Weighted cluster bounds for the Hubbard model on a chain with hexagons and five sites per cell at n = 4/5

Spin-½ electrons move on an infinite one-dimensional lattice with sites A, B, C, D and E in each cell. Each cell's bonds, with the far end's cell offset in brackets, are of four types:
  α: A–B, E–B(1)
  β: A–E
  γ: B–D
  δ: C–E, A–C(1)
Coordination numbers are 3 for A, B and E, 2 for C, and 1 for D.

  H = −Σ_bonds t T_ij + Σ_sites U d_i,

with T_ij = Σ_σ (c†_iσ c_jσ + h.c.), n_i = n_i↑ + n_i↓ and d_i = n_i↑ n_i↓. Here t = 1 and U = 2. There are n = 4/5 electrons per site, or 4 per cell, and e is the ground-state energy per site. How well do clusters of 2 to 7 sites, and stars, bound e from below?

Bounds are rounded outwards (lower ones down, upper ones up), and levels are rounded down unless marked “about”. Unless stated otherwise, gaps and percentages come from the printed numbers.

Single bonds. Sharing each site's terms equally among its bonds writes H − μ Σ n_i, with μ = −1.5, as a sum of two-site operators h.
  α, 2 per cell (1 = A, 2 = B): h = −T_12 + (2/3)(d_1 + d_2) + 0.5(n_1 + n_2). With N = 0 to 4 electrons the lowest levels are 0, −0.5, 4/3 − (1/3)√37 ≥ −0.6943, 7/6 and 10/3.
  β, 1 per cell (1 = A, 2 = E): the same h as α.
  γ, 1 per cell (1 = B, 2 = D): h = −T_12 + (2/3) d_1 + 2 d_2 + 0.5 n_1 + 1.5 n_2. The levels are 0, 1 − 0.5√5 ≥ −0.1181, 0.2097, 13/3 − (1/6)√85 ≥ 2.7967 and 20/3.
  δ, 2 per cell (1 = C, 2 = E): h = −T_12 + d_1 + (2/3) d_2 + 0.75 n_1 + 0.5 n_2. The levels are 0, 0.625 − 0.125√65 ≥ −0.3828, −0.4044, 5/3 and 25/6.
A cell has ⟨Σ n_i⟩ = 4, so e ≥ [2 × (−0.6943) − 0.6943 − 0.1181 + 2 × (−0.4044) − 1.5 × 4]/5 ≥ −1.8020.

Stars. Give each site its own terms, with μ = 0.5, and half of each of its bonds. Its neighbours then enter through a single orbital 2, with hopping ½√(Σt²).
  A and E: Σt² = 3 × 1², so h = −√0.75 T_12 + 2 d_1 − 0.5 n_1, with lowest level −1.8421 at N = 2.
  B: Σt² = 3 × 1², so h = −√0.75 T_12 + 2 d_1 − 0.5 n_1, with lowest level −1.8421 at N = 2.
  C: Σt² = 2 × 1², so h = −√0.5 T_12 + 2 d_1 − 0.5 n_1, with lowest level −1.5420 at N = 2.
  D: Σt² = 1², so h = −0.5 T_12 + 2 d_1 − 0.5 n_1, with lowest level −1.1618 at N = 2.
So e ≥ [2 × (−1.8421) − 1.8421 − 1.5420 − 1.1618 + 0.5 × 4]/5 ≥ −1.2461.

Upper bounds come from trial states. Uncorrelated sites, filled at random so as to minimize just the on-site terms, have energy 0. A Hartree–Fock state in a doubled cell (local spins up to 0.18, hardly any net spin) gives e ≤ −0.9703. Matrix-product states of bond dimension 16, 40 and 100 give e ≤ −0.9790, −1.0127 and −1.0211. A gap is the distance from a lower bound to −1.0211, relative to the energy 1.0211 gained over the uncorrelated sites.

Anderson's clusters. Averaging a ground state over the lattice's symmetries keeps its energy and gives equivalent terms equal means. The equivalent sites are A ~ E. So if a cluster operator h has the same total coefficient, for each type of term, as one cell of H − μ Σ n_i, then 5e − 4μ = ⟨h⟩, which is at least the lowest level λ of h over all sectors of particle number and Sᶻ. Each bound has its own best μ, and a cluster's means refer to a mixture of the lowest states of h with the right density. Several clusters (I, II, …) may share h, and then their λ add. In equal sharing, each of them counts once for every symmetric copy that it has per cell. The table gives the lower bound on e when each total is shared equally, and when the shares are optimized. Sites are named by position, so B1 is site B of cell 1.
row | sites | shape | bonds | largest sector | equal weights | optimized | gap | seconds
(a) | A0 B0 D0; A0 C0 E0; A0 B0 E0 | path; path; path | 1α 1γ; 1β 1δ; 1α 1β | 9 | −1.5693 | −1.4775 | 45% | 0.2
(b) | A0 B0 D0; A0 C0 E0; A0 C1 E1 | path; path; path | 1α 1γ; 1β 1δ; 2δ | 9 | −1.4857 | −1.4515 | 42% | 0.1
(c) | A0 B0 E0 C1; E0 A1 B1 D1; A0 E0 C1 E1 | star; star; path | 1α 1β 1δ; 2α 1γ; 1β 2δ | 36 | −1.2875 | −1.1705 | 15% | 0.3
(d) | A0 B0 D0 E0 C1; A0 C1 E1 A2 B2 | tree; path | 1α 1β 1γ 1δ; 2α 2δ | 100 | −1.3472 | −1.1839 | 16% | 0.6
(e) | A0 C0 E0 A1 B1 D1; A0 E0 A1 B1 C1 E1 | tree; 6-ring | 2α 1β 1γ 1δ; 2α 2β 2δ | 400 | −1.2524 | −1.1407 | 12% | 0.9
(f) | A0 C0 E0 A1 B1 D1; A0 B0 D0 E0 C1 E1 | tree; tree | 2α 1β 1γ 1δ; 1α 1β 1γ 2δ | 400 | −1.2211 | −1.1272 | 10% | 1
(g) | A0 A1 C1 E1 A2 B2 D2 | tree | 2α 1β 1γ 2δ | 1225 | −1.2136 | −1.1114 | 8.8% | 1
With equal weights (d) loses to some smaller cluster. Optimized, (c) with 4 sites beats every equal-weight row.

Number the sites as listed, from 1. Row (a) has bonds α 12, γ 23 in I, β 13, δ 23 in II and α 12, β 13 in III. Its optimized weights, at μ = 0.24, round to
  h on I = −1.65 T_12 − T_23 + 1.32 d_1 + 1.83 d_2 + 2 d_3 − 0.44 n_1 − 0.3 n_2 − 0.24 n_3.
  h on II = −0.86 T_13 − 2 T_23 − 0.12 d_1 + 2.32 d_3 + 2 d_2 − 0.08 n_1 + 0.07 n_3 − 0.24 n_2.
  h on III = −0.35 T_12 − 0.14 T_13 + 0.49 d_1 − 0.01 d_3 + 0.17 d_2 − 0.01 n_1 − 0.02 n_3 + 0.06 n_2.
With 0, 1, 2, … electrons the lowest levels are about 0.00, −2.28, −3.992, −3.992, −2.86, −0.11, 3.19 on I; 0.00, −2.26, −3.761, −3.761, −3.758, −0.50, 3.70 on II; 0.00, −0.36, −0.596, −0.594, −0.593, −0.03, 0.71 on III. The proved minima give e ≥ [−3.9920 − 3.7612 − 0.5956 + 0.24 × 4]/5 ≥ −1.4778. A separate certificate, not shown, has less rounded coefficients, and its own minima over all particle numbers give −1.4775.

Row (b) has bonds α 12, γ 23 in I, β 13, δ 23 in II and δ 12 23 in III. Its optimized weights, at μ = 0.31, round to
  h on I = −2 T_12 − T_23 + 1.5 d_1 + 2 d_2 + 2 d_3 − 0.15 n_1 − 0.31 n_2 − 0.31 n_3.
  h on II = −T_13 − 1.02 T_23 + 0.45 d_1 + 1.73 d_3 + 0.74 d_2 − 0.16 n_1 − 0.22 n_3 − 0.16 n_2.
  h on III = −0.98(T_12 + T_23)/2 + 0.32(d_1 + d_3)/2 + 1.26 d_2 − 0.09(n_1 + n_3)/2 − 0.15 n_2.
The levels are about 0.00, −2.48, −4.324, −4.325, −2.99, 0.16, 3.96 on I; 0.00, −1.62, −2.836, −2.835, −2.53, −0.66, 1.84 on II; 0.00, −0.79, −1.338, −1.336, −1.25, −0.37, 1.10 on III. The proved minima give e ≥ [−4.3251 − 2.8364 − 1.3385 + 0.31 × 4]/5 = −1.4520. A separate certificate with less rounded coefficients gives −1.4515.

Row (g) has bonds α 46 56, β 24, γ 67, δ 13 34. In its certificate, at μ = 0.12, h is the sum over rows of the coefficient times the average of the operators.
operators | equal share | mean at equal shares (uncertified) | optimized coefficient, rounded
T_ij on α bonds, total −2:
  T_46 | 1/2 | 0.70 | −1.55
  T_56 | 1/2 | 1.32 | −0.45
T_ij on δ bonds, total −2:
  T_13 | 1/2 | 1.64 | −0.45
  T_34 | 1/2 | 0.83 | −1.55
d_i on A and E, total 4:
  d_1 | 1/4 | 0.21 | 0.2
  d_2 | 1/4 | 0.16 | 0.29
  d_4 | 1/4 | 0.21 | 3.36
  d_5 | 1/4 | 0.06 | 0.15
n_i on A and E, total −0.24:
  n_1 | 1/4 | 1.05 | 0.12
  n_2 | 1/4 | 0.93 | 0.01
  n_4 | 1/4 | 0.99 | −0.27
  n_5 | 1/4 | 0.67 | −0.1
The terms that leave no choice add −T_24 − T_67 + 2 d_6 + 2 d_3 + 2 d_7 − 0.12 n_6 − 0.12 n_3 − 0.12 n_7.
The levels are about 0.00, −2.72, −4.78, −5.49, −5.97, −6.038, −6.036, −5.98, −5.79, −5.21, −4.49, −2.58, −0.20, 3.83, 8.80. The proved minimum gives e ≥ [−6.0384 + 0.12 × 4]/5 ≥ −1.1117. A separate certificate with less rounded coefficients gives −1.1114. Equal weights let ⟨T_13⟩ exceed ⟨T_34⟩ by 0.81, and the optimum brings both to about 1.18.

Reweighting (g) gains 0.1022, or 53% of its gap at equal weights. By the unrounded bounds of separate runs, reweighting only T_ij gives 63% of that gain, only n_i gives 20% and only d_i gives 18%. Reweighting all but T_ij gives 24%, all but n_i gives 98% and all but d_i gives 79%.

The gap 0.0903 of (g) splits among the terms of H by the difference of their uncertified means:
term | coefficient per site | mean in the bound | in the best trial state | part of the gap
T_ij on α bonds | −0.4 | 0.955 | 0.856 | 0.040
T_ij on β bonds | −0.2 | 1.105 | 0.995 | 0.022
T_ij on γ bonds | −0.2 | 1.261 | 1.328 | −0.013
T_ij on δ bonds | −0.4 | 1.181 | 1.075 | 0.042
d_i on A and E | 0.8 | 0.127 | 0.130 | 0.002
d_i on B | 0.4 | 0.135 | 0.142 | 0.003
d_i on C | 0.4 | 0.103 | 0.089 | −0.006
d_i on D | 0.4 | 0.048 | 0.049 | 0.0004

Result: −1.1114 ≤ e ≤ −1.0211, a gap of 8.8%. The lower bound comes from the separate certificate for row (g). The best mean-field energy found, −0.9703, is too high by 0.0508 to 0.1411.